⁷⁶Sr in the p3/2–f5/2–p1/2 shell model with a Gaussian force, spin 5

⁷⁶Sr is modelled as ten protons and ten neutrons outside an inert ⁵⁶Ni core, in the finite basis of the orbits 1p3/2, 0f5/2 and 1p1/2 at ε = 0, 0.8 and 1.1 MeV. They interact only through the force v exp(−r₁₂²/b²), for oscillator orbitals of length b, with v = −30, −30, 6 and 6 MeV in triplet-even, singlet-even, triplet-odd and singlet-odd states. Bound E, the lowest of the 64 levels with spin I = 5.

Bounds are rounded outwards (lower ones down, upper ones up). Gaps come from the printed numbers, and each set of other percentages is rounded to sum to 100%, counting any unlisted rest.

Diagonal elements of the interaction V, in MeV:
p3/2–p3/2, J = 0…3: −1.77, −1.03, −0.44, −1.75
p3/2–f5/2, J = 1…4: −2.13, −1.09, −0.75, −0.95 (T = 0) and 0.30, −0.02, −0.001, −0.70 (T = 1)
p3/2–p1/2, J = 1, 2: −1.92, −1.75 (T = 0) and 0.22, −1.10 (T = 1)
f5/2–f5/2, J = 0…5: −1.23, −0.98, −0.45, −0.74, −0.13, −1.68
f5/2–p1/2, J = 2, 3: −0.61, −1.44 (T = 0) and −0.58, 0.07 (T = 1)
p1/2–p1/2, J = 0, 1: −0.78, −1.35
Between J = 0 pairs in p3/2, f5/2, p1/2, V ≈ [−1.77, −0.59, −1.41; −0.59, −1.23, −0.37; −1.41, −0.37, −0.78].

Average over all determinants of protons (p3/2)⁴ (f5/2)⁶, neutrons (p3/2)⁴ (f5/2)⁶. Pair counts times means of the unrounded V, isospin 0 then 1, are 10·(−1.5382) + 18·(−0.6626) for p3/2–p3/2, 24·(−1.0692) + 72·(−0.2290) for p3/2–f5/2 and 21·(−1.2638) + 45·(−0.3082) for f5/2–f5/2. With Σε = 9.6, this centroid, taken without regard to spin, is −100.27.

H is the sum over 190 pairs of V + (ε₁ + ε₂)/19, whose lowest eigenvalues, with their (J, T), are at least −2.994 (0, 1), −2.875 (1, 0), −2.675 (1, 0) and −2.036 (2, 0). So E ≥ 190·(−2.994) ≥ −568.86.

Minimizing ⟨H⟩ over two-body density matrices that obey necessary conditions gives a lower bound. Coupled to good angular momentum, the matrix has 63 entries, with ⟨I²⟩ = 30 (which fixes the spin only on average). D, Q and G require ⟨O†O⟩ ≥ 0 for O = aa, a†a† and a†a, and T1 and T2 require ⟨O†O + OO†⟩ ≥ 0 for a†a†a† and a†a†a, in blocks labelled by the rank and isospin of O. Where a row's optimum clearly violates a block not yet imposed, one is named.
conditions | blocks, largest size | E ≥ | gap | violated eigenvalue | time
D | 10, 5 | −484.27 | 3228% | G(0, 1): −22 | 20 ms
DQ | 20, 5 | −116.89 | 44% | G(0, 1): −0.50 | 20 ms
DG | 22, 8 | −116.29 | 39% | Q(3, 0): −0.14 | 50 ms
DQG | 32, 8 | −114.58 | 24% | T2(1/2, 1/2): −0.13 | 70 ms
+T1 | 45, 22 | −114.58 | 24% | T2(1/2, 1/2): −0.13 | 0.2 s
+T2 | 60, 66 | −113.94 | 18% | – | 1 s
From above, diagonalization (116 states, 80 ms) gives −111.81. So −113.94 ≤ E ≤ −111.81 MeV, with the lower bound from the +T2 row, whose own certificate isn't printed. Gaps to that upper bound are shares of 11.54 MeV, the trial state's gain below the centroid.

In the trial state, the DQG certificate's squares make up its gap of 2.77 MeV (G 78%, Q 22%). Of its 12 G blocks, these matter most. Listed, from unrounded values, are the lowest eigenvalue at the DQ optimum, the MeV lost if the block is dropped, its squares' value in the trial state, and the main transitions in its leading square.
block | eigenvalue | loss | value | transitions
(0, 1) | −0.50 | 1.6 | <0.001 | 45% f5/2→f5/2, 38% p3/2→p3/2, 17% p1/2→p1/2
(1, 1) | −0.004 | 0.58 | 1.08 | 41% f5/2→p3/2, 28% f5/2→f5/2, 16% p1/2→p1/2
(3, 0) | −0.09 | 0.053 | 0.82 | 44% f5/2→f5/2, 31% f5/2→p3/2, 18% p3/2→p3/2
(2, 0) | −0.09 | 0.045 | 0.09 | 67% f5/2→p1/2, 23% f5/2→p3/2, 5% p1/2→f5/2
(1, 0) | −0.02 | 0.035 | 0.04 | 54% p3/2→p3/2, 25% f5/2→p3/2, 10% p1/2→p1/2
(4, 0) | 0.06 | 0.0092 | 0.10 | 96% f5/2→p3/2

The orbits' occupations (uncertified), and the number of pairs in the fullest J = 0 isotriplet:
optimum | p3/2 | f5/2 | p1/2 | pairs
DQ | 7.59 | 8.57 | 3.84 | 2.76
DQG | 7.92 | 8.15 | 3.93 | 3.21
+T1 | 7.92 | 8.15 | 3.93 | 3.21
+T2 | 7.93 | 8.13 | 3.94 | 3.03
diagonalization | 7.98 | 8.03 | 3.99 | 2.99

The lowest level of each of these spins, with the same H, has these two lower bounds and upper bound:
I | DQG | +T2 | E ≤
0 | −115.21 | −114.90 | −114.79
1 | −115.31 | −114.87 | −111.49
2 | −115.23 | −114.78 | −114.02
3 | −115.08 | −114.60 | −111.59
4 | −114.86 | −114.31 | −113.39
5 | −114.58 | −113.94 | −111.81
6 | −114.16 | −113.46 | −112.51
These figures can't order I = 1 against I = 0. Above the I = 0 level, I = 2 lies at 0.01 to 0.88, I = 4 lies at 0.48 to 1.51 and I = 6 lies at 1.33 to 2.39 MeV, and I = 3 and 5 lie above it too. A mixture of the I = 0 and 6 trial states has the same ⟨I²⟩ as I = 5 and an energy of at most −113.16, so no further positivity condition could lift that spin's bound above that energy.